Spectral gap of a quantum graph with 14 vertices and 20 wires

The wires are AB, AH, AL, BC, BD, CE, CF, CJ, DE, DG, EF, EH, FI, GH, GJ, HK, IJ, IM, JK, KN of length 1. The Hamiltonian is −d²/dx², with ψ continuous and outgoing slopes that add up to zero at each vertex, so λ₁ = 0. Bound the gap λ₂. Does deleting a wire raise it or lower it?

Bounds are rounded outwards (lower ones down, upper ones up). Percentages and ratios come from the printed bounds.

Cutting AL, IM or KN disconnects the graph, so rearrangement compares it only with an interval of the same length 20 (Nicaise): λ₂ ≥ π²/400 ≥ 0.0246.

From above, take ψ linear on each wire, with A = −8, B = −4, C = 1, D = −2, E = 0, F = 4, G = −1, H = −3, I = 8, J = 3, K = 0, L = −10, M = 11, N = 0.

wire | ℓ | ∫ψ′² | ∫ψ | ∫ψ²
AB | 1 | 16 | −6 | 112/3
AH | 1 | 25 | −11/2 | 97/3
AL | 1 | 4 | −9 | 244/3
BC | 1 | 25 | −3/2 | 13/3
BD | 1 | 4 | −3 | 28/3
CE | 1 | 1 | 1/2 | 1/3
CF | 1 | 9 | 5/2 | 7
CJ | 1 | 4 | 2 | 13/3
DE | 1 | 4 | −1 | 4/3
DG | 1 | 1 | −3/2 | 7/3
EF | 1 | 16 | 2 | 16/3
EH | 1 | 9 | −3/2 | 3
FI | 1 | 16 | 6 | 112/3
GH | 1 | 4 | −2 | 13/3
GJ | 1 | 16 | 1 | 7/3
HK | 1 | 9 | −3/2 | 3
IJ | 1 | 25 | 11/2 | 97/3
IM | 1 | 9 | 19/2 | 91
JK | 1 | 9 | 3/2 | 3
KN | 1 | 0 | 0 | 0
all | 20 | 206 | −2 | 1085/3

With its mean removed, λ₂ ≤ 206/(1085/3 − (−2)²/20) = 1545/2711 ≤ 0.5700.

On all such functions, ∫ψ′² − 0.54∫ψ² has the diagonal (2.46, 2.46, 3.28, 2.46, 3.28, 2.46, 2.46, 3.28, 2.46, 3.28, 2.46, 0.82, 0.82, 0.82) and the off-diagonals −1.09 for ℓ = 1. Of its pivots 2.46, 1.98, 2.68, 1.72, 1.80, 0.336, −1.36, 24.1, 2.25, 4.14, 2.31, 0.297, 0.074, 0.270, one is negative, so these functions' gap exceeds 0.54. The rest of a general ψ vanishes at the vertices, adds its energy without a cross term, and costs at least π². By Cauchy–Schwarz, 1/λ₂ ≤ 1/0.54 + 1/π², so λ₂ ≥ 0.5119. Dividing the wires into equal elements, the same two arguments give:

length | nodes | lower | upper | width/upper | time
1 | 14 | 0.536 | 0.568 | 5.6% | 1 ms
1/2 | 34 | 0.5411 | 0.5487 | 1.4% | 2 ms
1/4 | 74 | 0.5421 | 0.5441 | 0.37% | 4 ms
1/8 | 154 | 0.54244 | 0.54292 | 0.088% | 10 ms

On a wire of length ℓ, a solution of energy k² is fixed by its end values, which allows an exact count. The number of levels below k² is Σ⌊kℓ/π⌋ plus the number of negative Gaussian pivots of the vertex matrix with diagonal Σ cot kℓ and off-diagonals −1/sin kℓ.

Here every kℓ is below π, so only the pivots count.

k | pivots, A to N | count
0.73656 | 3.31, 2.64, 3.57, 2.27, 2.30, 0.146, −13.3, 17.2, 2.95, 5.29, 3.03, 0.358, 4.2×10⁻⁵, 0.322 | 1
0.73657 | 3.31, 2.64, 3.57, 2.27, 2.30, 0.146, −13.3, 17.2, 2.95, 5.29, 3.03, 0.358, −2.3×10⁻⁵, 0.332 | 2

The count alone gives 0.542520 ≤ λ₂ ≤ 0.542536, and its lower bound is 22 times the first one.

Deleting a wire removes both a connection and some length. The same count is repeated for each wire that lies on a loop.

deleted | trial ψ at its vertices | new λ₂ ≥ | new λ₂ ≤ | change of midpoint
AH | −8, −3 | 0.35266 | 0.35267 | −35%
BC | −4, 1 | 0.41450 | 0.41451 | −24%
IJ | 8, 3 | 0.35232 | 0.35233 | −35%
AB | −8, −4 | 0.41681 | 0.41682 | −23%
EF | 0, 4 | 0.46178 | 0.46180 | −15%
FI | 4, 8 | 0.42403 | 0.42404 | −22%
GJ | −1, 3 | 0.45698 | 0.45699 | −16%
CF | 1, 4 | 0.50192 | 0.50193 | −7.5%
EH | 0, −3 | 0.46577 | 0.46578 | −14%
HK | −3, 0 | 0.38972 | 0.38973 | −28%
JK | 3, 0 | 0.38956 | 0.38957 | −28%
BD | −4, −2 | 0.52390 | 0.52391 | −3.4%
CJ | 1, 3 | 0.50817 | 0.50818 | −6.3%
DE | −2, 0 | 0.51168 | 0.51169 | −5.7%
GH | −1, −3 | 0.51983 | 0.51984 | −4.2%
CE | 1, 0 | 0.53818 | 0.53819 | −0.80%
DG | −2, −1 | 0.53009 | 0.53010 | −2.3%

Among these, the largest fall is 35%, for IJ.